A sum of squares for the Hubbard model on a graph of five sites and five bonds

The operator cᵢσ removes an electron of spin σ, with nᵢσ = c†ᵢσcᵢσ and nᵢ = nᵢ↑ + nᵢ↓. Summing over both spins, over all sites and over the bonds 1–2, 2–3, 2–4, 2–5, 4–5, H = −Σ t(c†ᵢσcⱼσ + h.c.) + Σ U nᵢ↑nᵢ↓. There are N particles. Enclose the lowest eigenvalue E₀ for
  t = 1; U = 1; N = 4

Bounds are rounded outwards (lower ones down, upper ones up). Unless stated otherwise, percentages come from the rounded numbers as printed.

The aim is to write the energy as a constant plus squares A†A, whose means cannot be negative. H is unchanged by complex conjugation, ↑ ↔ ↓ and the site permutations (1 3) and (4 5). Average the ground state over the group that these generate, and write ≃ between operators that then have equal means. Then H ≃ −8c†₁↑c₂↑ − 8c†₂↑c₄↑ − 4c†₄↑c₅↑ + 2n₁↑n₁↓ + n₂↑n₂↓ + 2n₄↑n₄↓. Take
  A₁ = 7c₁↑ − 8c₂↑ + 2c₃↑ + 7c₅↑
    A₁†A₁ = 49n₁↑ + 64n₂↑ + 4n₃↑ + 49n₅↑ − (56c†₁↑c₂↑ − 14c†₁↑c₃↑ − 49c†₁↑c₅↑ + 16c†₂↑c₃↑ + 56c†₂↑c₅↑ − 14c†₃↑c₅↑ + h.c.) ≃ 53n₁↑ + 64n₂↑ + 49n₄↑ − 144c†₁↑c₂↑ + 28c†₁↑c₃↑ + 126c†₁↑c₄↑ − 112c†₂↑c₄↑
  A₂ = 3c†₁↑ + 6c†₂↑ + 3c†₃↑ + 4c†₄↑ + 4c†₅↑
    A₂†A₂ = 86 − 9n₁↑ − 36n₂↑ − 9n₃↑ − 16n₄↑ − 16n₅↑ − (18c†₁↑c₂↑ + 9c†₁↑c₃↑ + 12c†₁↑c₄↑ + 12c†₁↑c₅↑ + 18c†₂↑c₃↑ + 24c†₂↑c₄↑ + 24c†₂↑c₅↑ + 12c†₃↑c₄↑ + 12c†₃↑c₅↑ + 16c†₄↑c₅↑ + h.c.) ≃ 86 − 18n₁↑ − 36n₂↑ − 32n₄↑ − 72c†₁↑c₂↑ − 18c†₁↑c₃↑ − 96c†₁↑c₄↑ − 96c†₂↑c₄↑ − 32c†₄↑c₅↑
  A₃ = 2n₄↓ − 8n₅↑ − c†₄↓c₅↓ + 10c†₅↑c₄↑ − 6n₅↑n₅↓
    A₃†A₃ = 100n₄↑ + 4n₄↓ + 64n₅↑ + n₅↓ − 100n₄↑n₅↑ − 32n₄↓n₅↑ − n₄↓n₅↓ + 132n₅↑n₅↓ − 24n₄↓n₅↑n₅↓ − (80c†₄↑c₅↑ + 2c†₄↓c₅↓ − 20n₄↓c†₄↑c₅↑ − 8n₅↑c†₄↓c₅↓ + 60n₅↓c†₄↑c₅↑ + 10c†₄↑c†₄↓c₅↓c₅↑ + h.c.) ≃ 169n₄↑ − 164c†₄↑c₅↑ + 132n₄↑n₄↓ − 101n₄↑n₅↑ − 32n₄↑n₅↓ − 64n₄↑c†₄↓c₅↓ − 20c†₄↑c†₄↓c₅↓c₅↑ − 24n₄↑n₄↓n₅↑
  A₄ = c†₄↑c†₄↓ + 2c†₄↑c†₅↓ + c†₅↑c†₅↓ (a Q condition, as squares of pairs c†c† are called)
    A₄†A₄ = 6 − 5n₄↑ − n₄↓ − n₅↑ − 5n₅↓ + n₄↑n₄↓ + 4n₄↑n₅↓ + n₅↑n₅↓ − (2c†₄↑c₅↑ + 2c†₄↓c₅↓ − 2n₄↑c†₄↓c₅↓ − 2n₅↓c†₄↑c₅↑ − c†₄↑c†₄↓c₅↓c₅↑ + h.c.) ≃ 6 − 12n₄↑ − 8c†₄↑c₅↑ + 2n₄↑n₄↓ + 4n₄↑n₅↓ + 8n₄↑c†₄↓c₅↓ + 2c†₄↑c†₄↓c₅↓c₅↑
  (Σn − 4) ≃ −4 + 4n₁↑ + 2n₂↑ + 4n₄↑, whose mean is 0
Let W = 3A₁†A₁ + 4A₂†A₂ + A₃†A₃ + 8A₄†A₄ − 23(Σn − 4), and compare it with the energy term by term:
operator | coefficient in W | in 90H
c†₁↑c₂↑ | 3·(−144) + 4·(−72) = −720 | −720
c†₂↑c₄↑ | 3·(−112) + 4·(−96) = −720 | −720
c†₄↑c₅↑ | 4·(−32) − 164 + 8·(−8) = −356 | −360
n₁↑n₁↓ | 0 | 180
n₂↑n₂↓ | 0 | 90
n₄↑n₄↓ | 132 + 8·2 = 148 | 180
n₁↑ | 3·53 + 4·(−18) − 23·4 = −5 | 0
c†₁↑c₃↑ | 3·28 + 4·(−18) = 12 | 0
c†₁↑c₄↑ | 3·126 + 4·(−96) = −6 | 0
n₂↑ | 3·64 + 4·(−36) − 23·2 = 2 | 0
n₄↑ | 3·49 + 4·(−32) + 169 + 8·(−12) − 23·4 = 0 | 0
n₄↑n₅↓ | −32 + 8·4 = 0 | 0
n₄↑c†₄↓c₅↓ | −64 + 8·8 = 0 | 0
n₄↑n₄↓n₅↑ | −24 | 0
n₄↑n₅↑ | −101 | 0
c†₄↑c†₄↓c₅↓c₅↑ | −20 + 8·2 = −4 | 0
1 | 4·86 + 8·6 − 23·(−4) = 484 | 0
So 90H ≃ W − 484 + 5n₁↑ − 2n₂↑ − 12c†₁↑c₃↑ + 6c†₁↑c₄↑ − 4c†₄↑c₅↑ + 180n₁↑n₁↓ + 90n₂↑n₂↓ + 32n₄↑n₄↓ + 101n₄↑n₅↑ + 4c†₄↑c†₄↓c₅↓c₅↑ + 24n₄↑n₄↓n₅↑. As ⟨W⟩ ≥ 0 and products of n's have means in [0, 1] and the other terms in [−½, ½], E₀ ≥ (−484 − 2 − 6 − 3 − 2 − 2)/90 = −499/90 ≥ −5.5445.

For an upper bound, fill the orthogonal orbitals (−1, 0, −1, 1, 1) and (1, 2, 1, 1, 1) with both spins. Then γᵢⱼ = ⟨c†ᵢcⱼ⟩ for one spin is the sum of vᵢvⱼ/|v|² over the orbitals v, so γ₁₁ = γ₃₃ = γ₄₄ = γ₅₅ = γ₄₅ = 3/8, γ₂₂ = 1/2, γ₁₂ = γ₂₃ = γ₂₄ = γ₂₅ = 1/4. By Wick's theorem, ⟨nᵢnⱼ⟩ = γᵢᵢγⱼⱼ − γᵢⱼ², without the last term for opposite spins, so ⟨n₁↑n₁↓⟩ = ⟨n₃↑n₃↓⟩ = ⟨n₄↑n₄↓⟩ = ⟨n₅↑n₅↓⟩ = 9/64, ⟨n₂↑n₂↓⟩ = 1/4. This gives −16·(1/4) − 4·(3/8) = −11/2 from the hopping and 4·(9/64) + 1/4 = 13/16 from the interaction. So ⟨H⟩ = −75/16 = −4.6875.

Hence −5.5445 ≤ E₀ ≤ −4.6875, a gap of 16% of the energy that the trial state gains by hopping (5.5). Numerically (uncertified) E₀ ≈ −4.9506, so the lower bound has 69% of the slack. Of the unrounded lower bound's slack in the ground state, in shares rounded to add up, the squares in turn hold 10%, 6%, 2%, 7%, and the leftover terms 75%.